Contact forces on a line: energy bounds for ABC with masses 2 : 1 : 2

Particles on a continuous line, at zero total momentum, have H = Σpᵢ²/2mᵢ − Σgᵢⱼ δ(xᵢ − xⱼ), with ħ = 1, masses m_A = 2, m_B = 1 and m_C = 2, and couplings g_AC = 1, g_BC = 2 and g_AB = 1, 2 or 5. Bound the bottom E of the spectrum of ABC, and test its stability.

Bounds given as decimals are rounded outwards (lower ones down, upper ones up), and decimal values of ε down. Percentages come from the printed numbers.

Pairs. If the kinetic energy is shared out as Σaᵢⱼpᵢⱼ², with pᵢⱼ conjugate to xᵢ − xⱼ, each attractive pair contributes at least −g²/4a. With μ the reduced mass, the naive a = 1/(4μ) drops the pairs' overall motion, and Hall and Post's a = (mᵢ + mⱼ)/(2μΣm) does not. Their optimized version also mixes spectators' momenta into each pᵢⱼ (particles are numbered alphabetically). Percentages are gaps to the best upper bound, relative to its size.
For g_AB = 1, the attractive pairs AB, AC and BC get a = (3/8, 1/4, 3/8) and E ≥ −2/3 − 1 − 8/3 = −13/3 (56%), or a = (9/20, 2/5, 9/20) and E ≥ −5/9 − 5/8 − 20/9 = −245/72 (23%). With p₁₂ = (p₁ − p₂)/2 − (1/40)p₃, p₁₃ = (p₁ − p₃)/2 − (5/32)p₂ and p₂₃ = (p₂ − p₃)/2 − (2/15)p₁, the shares can be a = (0.36083, 0.31567, 0.63128), rounded down, and E ≥ −3.069 (11%).
For g_AB = 2, the attractive pairs AB, AC and BC get a = (3/8, 1/4, 3/8) and E ≥ −8/3 − 1 − 8/3 = −19/3 (51%), or a = (9/20, 2/5, 9/20) and E ≥ −20/9 − 5/8 − 20/9 = −365/72 (21%). With p₁₂ = (p₁ − p₂)/2 + (1/36)p₃, p₁₃ = (p₁ − p₃)/2 and p₂₃ = (p₂ − p₃)/2 − (1/36)p₁, the shares can be a = (0.53553, 0.26115, 0.53553), rounded down, and E ≥ −4.692 (12%).
For g_AB = 5, the attractive pairs AB, AC and BC get a = (3/8, 1/4, 3/8) and E ≥ −50/3 − 1 − 8/3 = −61/3 (71%), or a = (9/20, 2/5, 9/20) and E ≥ −125/9 − 5/8 − 20/9 = −1205/72 (40%). With p₁₂ = (p₁ − p₂)/2 + (1/11)p₃, p₁₃ = (p₁ − p₃)/2 + (11/40)p₂ and p₂₃ = (p₂ − p₃)/2 + (9/44)p₁, the shares can be a = (0.7064, 0.1879, 0.3904), rounded down, and E ≥ −12.74 (6.9%).

Orderings. Cut space into the orderings of the particles, and split each contact's g into shares y and y′ for the two orderings that meet there. In one ordering, give the particles numbers u that step up by y from left to right. Completing the squares |∂ᵢΨ + 2mᵢuᵢΨ|², with Σmu shifted to 0, absorbs those shares and leaves the energy ε = −2[Σmu² − (Σmu)²/Σm], so E ≥ min ε. One choice is y = g/2. Another is Barta's, 2mᵢuᵢ = −∂ᵢ ln ψ for ψ = exp(−Σκᵢⱼ|xᵢ − xⱼ|) with κ = μg, and then ε is ψ's local energy. Mirror images are counted together.
For g_AB = 1, κ = 2/3 (AB), 1 (AC) and 4/3 (BC).
ordering | ε for y = g/2 | 2mu from ψ | its ε
ABC | −23/5 | −5/3, −2/3, 7/3 | −41/18
ACB | −3 | −5/3, −1/3, 2 | −49/18
BAC | −7/5 | −2, −1/3, 7/3 | −61/18
Halving is limited by ABC, where u = (0, 1/2, 3/2) and E ≥ −2[19/4 − (7/2)²/5] = −23/5 (66%). Barta's choice is limited by BAC, and gives E ≥ −61/18 (22%).
For g_AB = 2, κ = 4/3 (AB), 1 (AC) and 4/3 (BC).
ordering | ε for y = g/2 | 2mu from ψ | its ε
ABC | −8 | −7/3, 0, 7/3 | −49/18
ACB | −3 | −7/3, −1/3, 8/3 | −89/18
BAC | −3 | −8/3, 1/3, 7/3 | −89/18
Halving is limited by ABC, where u = (0, 1, 2) and E ≥ −2[9 − 5²/5] = −8 (91%). Barta's choice is limited by ACB, and gives E ≥ −89/18 (18%).
For g_AB = 5, κ = 10/3 (AB), 1 (AC) and 4/3 (BC).
ordering | ε for y = g/2 | 2mu from ψ | its ε
ABC | −127/5 | −13/3, 2, 7/3 | −145/18
ACB | −3 | −13/3, −1/3, 14/3 | −281/18
BAC | −63/5 | −14/3, 7/3, 7/3 | −245/18
Halving is limited by ABC, where u = (0, 5/2, 7/2) and E ≥ −2[123/4 − (19/2)²/5] = −127/5 (113%). Barta's choice is limited by ACB, and gives E ≥ −281/18 (31%).

Best shares. Maximizing min ε, with y + y′ ≥ g at each contact, is a convex problem, whose solution is rounded here. The last column compares its multipliers with the orderings' probabilities in the best one-term trial state, each rounded so that they add up to 1. For g_AB = 1:
ordering | y | ε | probability
ABC | 0.177, 0.951 | −2.785 | 0.297 / 0.312
ACB | 0.39, 1.049 | −2.781 | 0.383 / 0.393
BAC | 0.823, 0.61 | −2.781 | 0.320 / 0.295
So E ≥ −2.785, and with six decimals in y, E ≥ −2.7815 (0.32%, 0.05 s).
For g_AB = 2:
ordering | y | ε | probability
ABC | 0.726, 0.726 | −4.217 | 0.296 / 0.334
ACB | 0.5, 1.274 | −4.217 | 0.352 / 0.333
BAC | 1.274, 0.5 | −4.217 | 0.352 / 0.333
So E ≥ −4.217 (0.84%, 0.01 s).
For g_AB = 5:
ordering | y | ε | probability
ABC | 2.34, −0.15 | −12.08 | 0.328 / 0.373
ACB | 0.84, 2.15 | −11.98 | 0.269 / 0.229
BAC | 2.66, 0.16 | −12.07 | 0.403 / 0.398
So E ≥ −12.08, and with six decimals in y, E ≥ −12.05 (1.1%, 0.01 s).

Upper bounds. The state exp(−Σ c × gap between neighbours) is continuous if each rate c depends only on the two groups that the gap separates, and an ordering then has weight Π1/c, as does its mirror image.
For g_AB = 1, ψ has c = 5/3 (A|BC), 2 (B|AC) and 7/3 (C|AB), and the weighted mean of its ε gives E ≤ −149/54. Rates (1.8, 1.9, 2.4) give −2.7651, and a sum of six such terms gives −2.7725 (0.6 s).
For g_AB = 2, ψ has c = 7/3 (A|BC), 8/3 (B|AC) and 7/3 (C|AB), and the weighted mean of its ε gives E ≤ −91/22. Rates (2.5, 2.5, 2.5) give −4.166, and a sum of six such terms gives −4.182 (1 s).
For g_AB = 5, ψ has c = 13/3 (A|BC), 14/3 (B|AC) and 7/3 (C|AB), and the weighted mean of its ε gives E ≤ −399/34. Rates (4.7, 4.4, 2.7) give −11.86, and a sum of six such terms gives −11.92 (0.9 s).

Result. The same method bounds the fragments, whose energies are the break-up thresholds. For g_AB = 1, −2.7815 ≤ E ≤ −2.7725. The thresholds obey E(BC) ≥ −4/3, E(AC) ≥ −1/2 and E(AB) ≥ −1/3, so ABC is stable by at least 1.4. For g_AB = 2, −4.217 ≤ E ≤ −4.182. The thresholds obey E(AB) ≥ −4/3, E(BC) ≥ −4/3 and E(AC) ≥ −1/2, so ABC is stable by at least 2.8. For g_AB = 5, −12.05 ≤ E ≤ −11.92. The thresholds obey E(AB) ≥ −25/3, E(BC) ≥ −4/3 and E(AC) ≥ −1/2, so ABC is stable by at least 3.5.